Free energy of the Ising model with couplings of both signs on the triangle-centred kagome lattice with two types of bond

The infinite triangle-centred kagome lattice has sites A to E in each cell (x,y). With a bare letter meaning cell 0, the bonds of type 1 are the translates of A–B, A–C(−1,0), A–E(0,−1), B–C, B–C(−1,0), B–E, B–E(0,−1), C–E and C–E(1,−1); those of type 2 are the translates of B–D, C–D and D–E. Each site has a spin + or −, and δᵢⱼ is 1 for equal spins and 0 otherwise. The Boltzmann weight has a factor (3/2)^δᵢⱼ for each bond of type 1 and (2/3)^δᵢⱼ for each bond of type 2. Up to a shift of the energy's zero, that is H = −ΣJσᵢσⱼ with βJ₁ = 0.203 and βJ₂ = −0.203. Z sums these weights on a box of N sites with free boundaries. Bound p = lim (ln Z)/N, which is −βf per site.

Bounds are rounded outwards (lower ones down, upper ones up). Gaps and percentages come from the printed numbers.

Give the states +, − independent probabilities (3/5, 2/5) on A; (2/3, 1/3) on B, C and E; (2/5, 3/5) on D. By Gibbs–Bogoliubov, p is at least any state's entropy plus its mean log weight, here 0.6511 + (74/75) ln(3/2) + (7/25) ln(2/3), so p ≥ 0.9376.

Order the sites by y, then x, then letter, and write the weight as a product of one factor W per site, which depends on that site and on a few earlier ones, its shield. Summing over the last site turns its W into a number R(shield), and so on backwards, so each site multiplies Z by between min R and max R. Moving a positive factor from some sites in one W to their translates in another leaves p unchanged, and can make R more even. Each site is numbered 0, and its shield 1, 2, … is the first k of its list, but always includes those before the semicolon, with which it interacts.
A: C(−1,0), E(0,−1); E(1,−1), E(−1,0), E(2,−1), E(−2,0), E(3,−1), E(−3,0), E(4,−1), E(−4,0)
B: A, C(−1,0), E(0,−1); E(1,−1), E(−1,0), E(2,−1), E(−2,0), E(3,−1), E(−3,0), E(4,−1)
C: B, E(1,−1); E(2,−1), E(−1,0), E(3,−1), E(−2,0), E(4,−1), E(−3,0), E(5,−1), E(−4,0)
D: C, B; E(−1,0), E(2,−1), E(−2,0), E(1,−1), E(3,−1), E(−3,0), E(4,−1), E(−4,0)
E: D, C, B; E(−1,0), E(2,−1), E(−2,0), E(1,−1), E(3,−1), E(−3,0), E(4,−1)
Shield states are listed up to reversing all spins.

With nothing moved, only the sites that interact with site 0 matter.
A: W = (3/2)^(δ₀₁ + δ₀₂), so R(++) = 9/4 + 1 = 13/4, R(+−) = 2×3/2 = 3.
B: W = (3/2)^(δ₀₁ + δ₀₂ + δ₀₃), so R(+++) = 27/8 + 1 = 35/8, R(++−) = R(+−+) = R(+−−) = 9/4 + 3/2 = 15/4.
C: W = (3/2)^(δ₀₁ + δ₀₂), so R(++) = 9/4 + 1 = 13/4, R(+−) = 2×3/2 = 3.
D: W = (2/3)^(δ₀₁ + δ₀₂), so R(++) = 4/9 + 1 = 13/9, R(+−) = 2×2/3 = 4/3.
E: W = (3/2)^(−δ₀₁ + δ₀₂ + δ₀₃), so R(+++) = R(++−) = R(+−+) = 3/2 + 1 = 5/2, R(+−−) = 2/3 + 9/4 = 35/12.
Hence 3 × 15/4 × 3 × 4/3 × 5/2 ≤ e^(5p) ≤ 13/4 × 35/8 × 13/4 × 13/9 × 35/12, and 0.944 ≤ p ≤ 1.055.

At k = 2, move factors from 1,2 of A to 0,2 of C; 1,2 of B to 0,1 of A; 1,3 of B to 0,2 of A; 2,3 of B to 0,2 of C; 1,2 of D to 0,1 of C; 2,3 of E to 0,1 of C; 1,2 of E to 0,1 of D and 1,3 of E to 0,2 of D.
A: W = (3/2)^(δ₀₁ + δ₀₂) · (17/19)^δ₁₂ · (27/25)^(δ₀₁ + δ₀₂), so R(++) = 2.348 + 0.895 = 3.243, R(+−) = 2×1.620 = 3.240.
B: W = (3/2)^(δ₀₁ + δ₀₂ + δ₀₃) · (25/27)^(δ₁₂ + δ₁₃ + δ₂₃), so R(+++) = 2.679 + 0.794 = 3.473, R(++−) = R(+−+) = R(+−−) = 2.083 + 1.389 = 3.472.
C: W = (3/2)^(δ₀₁ + δ₀₂) · (19/17)^(δ₀₁ + δ₀₂) · (27/25)^(δ₀₁ + δ₀₂), so R(++) = 3.278 + 1 = 4.278, R(+−) = 2×1.8106 ≈ 3.621.
D: W = (2/3)^(δ₀₁ + δ₀₂) · (17/19)^δ₁₂ · (25/27)^(δ₀₁ + δ₀₂), so R(++) = 0.341 + 0.895 = 1.236, R(+−) = 2×0.6173 ≈ 1.235.
E: W = (3/2)^(−δ₀₁ + δ₀₂ + δ₀₃) · (25/27)^(−δ₁₂ − δ₁₃ + δ₂₃), so R(+++) = R(++−) = R(+−+) = 81/50 + 27/25 = 27/10, R(+−−) = 50/81 + 25/12 = 875/324.
Hence, rounding outwards, 3.240 × 3.472 × 3.621 × 1.234 × 27/10 ≤ e^(5p) ≤ 3.243 × 3.474 × 4.279 × 1.236 × 875/324, and 0.982 ≤ p ≤ 1.017.

At k = 4, move factors from 1,2 of A to 0,2 of C; 1,2 of B to 0,1 of A; 1,3 of B to 0,2 of A; 2,3 of B to 0,2 of C; 1,2 of C to 0,4 of B; 1,2 of D to 0,1 of C; 2,3 of E to 0,1 of C; 1,2 of E to 0,1 of D and 1,3 of E to 0,2 of D.
A: W = (3/2)^(δ₀₁ + δ₀₂) · (8/9)^δ₁₂ · (23/21)^(δ₀₁ + δ₀₂), so R(+−++) = R(+−+−) = R(+−−+) = R(+−−−) = 2×23/14 = 23/7, and otherwise R = 1450/441.
B: W = (3/2)^(δ₀₁ + δ₀₂ + δ₀₃) · (21/23)^(δ₁₂ + δ₁₃) · (27/28)^δ₂₃ · (34/29)^δ₀₄, so R(++++) = 3.181 + 0.804 = 3.985, R(+++−) = 2.7131 + 0.9425 ≈ 3.656, R(++−+) = R(+−++) = 2.4085 + 1.3696 ≈ 3.778, R(++−−) = R(+−+−) = 2.054 + 1.606 = 3.660, R(+−−+) = 1.6958 + 2.1696 ≈ 3.865, R(+−−−) = 1.446 + 2.544 = 3.990.
C: W = (3/2)^(δ₀₁ + δ₀₂) · (9/8)^δ₀₂ · (28/27)^δ₀₂ · (29/34)^δ₁₂ · (19/17)^δ₀₁ · (27/25)^δ₀₁, so R(+−++) = R(+−+−) = R(+−−+) = R(+−−−) = 1.811 + 1.750 = 3.561, and otherwise R = 3.556.
D: W = (2/3)^(δ₀₁ + δ₀₂) · (17/19)^δ₁₂ · (25/27)^(δ₀₁ + δ₀₂), so R(+−++) = R(+−+−) = R(+−−+) = R(+−−−) = 2×0.6173 ≈ 1.235, and otherwise R = 1.236.
E: W = (3/2)^(−δ₀₁ + δ₀₂ + δ₀₃) · (25/27)^(−δ₁₂ − δ₁₃ + δ₂₃), so R(+−−+) = R(+−−−) = 50/81 + 25/12 = 875/324, and otherwise R = 27/10.
Hence, rounding outwards, 23/7 × 3.655 × 3.555 × 1.234 × 27/10 ≤ e^(5p) ≤ 1450/441 × 3.991 × 3.561 × 1.236 × 875/324, and 0.991 ≤ p ≤ 1.010.

Next, arbitrary moved factors are optimized for each side separately, the lower one by a local search. The upper bound is then the Markov entropy decomposition, which replaces the entropy per site by that of a site given its shield. Gaps are relative to Δ = p − 0.9364, the gain over uniformly random states, which is 0.0636 at the midpoint of the best bounds.
k | shield states | p ≥ | p ≤ | gap/Δ | time
2 | 14 | 0.985 | 1.016 | 49% | 0.1 s
3 | 20 | 0.985 | 1.016 | 49% | 0.1 s
4 | 40 | 0.9978 | 1.0022 | 6.9% | 0.2 s
5 | 80 | 0.9987 | 1.0013 | 4.1% | 0.2 s
6 | 160 | 0.99968 | 1.00040 | 1.1% | 0.3 s
7 | 320 | 0.99986 | 1.00012 | 0.41% | 0.7 s
8 | 640 | 0.999962 | 1.000012 | 0.079% | 3 s
9 | 1,280 | 0.999974 | 1.000000 | 0.041% | 13 s
10 | 2,560 | 0.9999848 | 0.9999890 | 0.0066% | 10 s

The Bethe approximation, 0.9854, lies 23% of Δ below the best lower bound. At k = 7, the upper bound is 1.055 with nothing moved, no better with one-site factors, 1.00036 with pairs, no better with triples and 1.00012 with four-site factors, as with all factors.

The local distribution that attains the k = 10 upper bound has, uncertified, ⟨δᵢⱼ⟩ = 0.646 on type 1 and ⟨δᵢⱼ⟩ = 0.355 on type 2, against 0.548 and 0.467 in the product state. With the weight (2/3)^(δᵢⱼ) changed to w^(δᵢⱼ), w = 200/303 gives p ≤ 0.9978792 and w = 101/150 gives p ≤ 1.0021187. As p is convex in ln w, with slope (3/5)⟨δᵢⱼ⟩ on type 2, chords to p ≥ 0.9999848 prove 0.3526 ≤ ⟨δᵢⱼ⟩ ≤ 0.3575, averaged over bonds of type 2.